Casimir bounds for spins 3/2 on a 9-site fragment of the honeycomb lattice

All 9 sites have spin s = 3/2. H = Σ J Sᵢ·Sⱼ over 8 bonds:
J = 1 on 1–2, 1–3, 2–4, 4–5, 4–6, 6–7, 7–8, 7–9
Bound E₀, the lowest of its 262,144 energies, by splitting H into solvable pieces.

Bounds are rounded outwards (lower ones down, upper ones up). Gaps, the slack and its shares come from the printed numbers.

If H is a sum of pieces, E₀ is at least the sum of their lowest eigenvalues. S(A) sums the spins on the sites A, so S(A)² = Σ s(s+1) + 2Σ Sᵢ·Sⱼ. Two such spins of sizes a and b, coupled to c (written a ⊗ b → c), have S(A)·S(B) = [c(c+1) − a(a+1) − b(b+1)]/2. Images are under (8 9).

Minimizing each bond, E₀ ≥ −8×(3/2)×(3/2 + 1) = −30. That would need S₄·S(2,5,6) = −3×3.75 = −11.25, below its minimum −8.25.

A star is a site with some of its neighbours. A linear program shares the couplings among stars:
  S₄·S(2,5,6) ≥ −(3/2)×(9/2 + 1) = −8.25
  S₇·S(6,8,9) ≥ −(3/2)×(9/2 + 1) = −8.25
  S₁·S(2,3) ≥ −(3/2)×(3 + 1) = −6
So E₀ ≥ −8.25 − 8.25 − 6 = −22.5.

Any state's mean energy bounds E₀ from above. A collinear state with 2, 3, 5, 6, 8, 9 down satisfies every bond and gives −8×2.25 = −18. In a coupled state Sᵢ acts as gᵢS(A) (projection theorem), with g = 1 at first. Joining A to B adds the energy K times the product S(A)·S(B), where K = Σ J gᵢgⱼ over the bonds between them:
  Align S(2,3) to 3: g = 1/2.
  Align S(6,8,9) to 9/2: g = 1/3.
  S₁ with S(2,3), 3/2 ⊗ 3 → 3/2: product (3.75 − 3.75 − 12)/2 = −6, K = 2×1×(1/2) = 1, energy −6; g scales by (3.75 − 6)/3.75 = −3/5 and 8/5.
  S(1,2,3) with S₅, 3/2 ⊗ 3/2 → 3: product (12 − 3.75 − 3.75)/2 = 2.25, K = 0, energy 0; g scales by 1/2 and 1/2.
  S(6,8,9) with S₇, 9/2 ⊗ 3/2 → 3: product (12 − 24.75 − 3.75)/2 = −8.25, K = 3×1×(1/3) = 1, energy −8.25; g scales by (24.75 − 8.25)/12 = 11/8 and −3/8.
  S(1,2,3,5) with S(6,7,8,9), 3 ⊗ 3 → 6: product (42 − 12 − 12)/2 = 9, K = 0, energy 0; g scales by 1/2 and 1/2.
  S(1,2,3,5…9) with S₄, 6 ⊗ 3/2 → 9/2: product (24.75 − 42 − 3.75)/2 = −10.5, K = 1×(1/5) + 1×(1/4) + 1×(11/48) = 163/240, energy −1141/160.
So E₀ ≤ −6 − 8.25 − 1141/160 = −3421/160, with S = 9/2.

method | certified E₀ | relative gap to −22.048
8 bonds | ≥ −30.000 | 36%
+ 11 stars | ≥ −22.500 | 2.1%
+ mixtures of S(A)², S(B)², S(A)·S(B) (0.7 s) | ≥ −22.500 | 2.1%
SDP, ⟨O†O⟩ ≥ 0 for O linear in the spins (29 moments, <0.1 s) | ≥ −30.001 | 36%
SDP, O quadratic (492 moments, 0.3 s) | ≥ −22.110 | 0.28%
collinear | ≤ −18.000 | 18%
coupled | ≤ −21.381 | 3.0%
matrix-product state (53 multiplets kept, S = 9/2, 1 s) | ≤ −22.048 | 0

Uncertified ⟨Sᵢ·Sⱼ⟩, averaged over images, in the matrix-product state (coupled state in brackets): −2.75 (−3.00) on 1–2, −3.13 (−3.00) on 1–3, −2.57 (−2.10) on 2–4, −2.85 (−2.63) on 4–5, −2.60 (−2.41) on 4–6, −2.56 (−2.75) on 6–7, −2.80 (−2.75) on 7–8. The last split's slack, −22.048 + 22.5 = 0.452, divides among its pieces by how far their means in that state (from unrounded correlations) exceed their minima:
piece | mean | minimum | share with images
S₄·S(2,5,6) | −8.014 | −8.25 | 52%
S₁·S(2,3) | −5.881 | −6 | 26%
S₇·S(6,8,9) | −8.153 | −8.25 | 21%
Rounding makes the shares total 99%.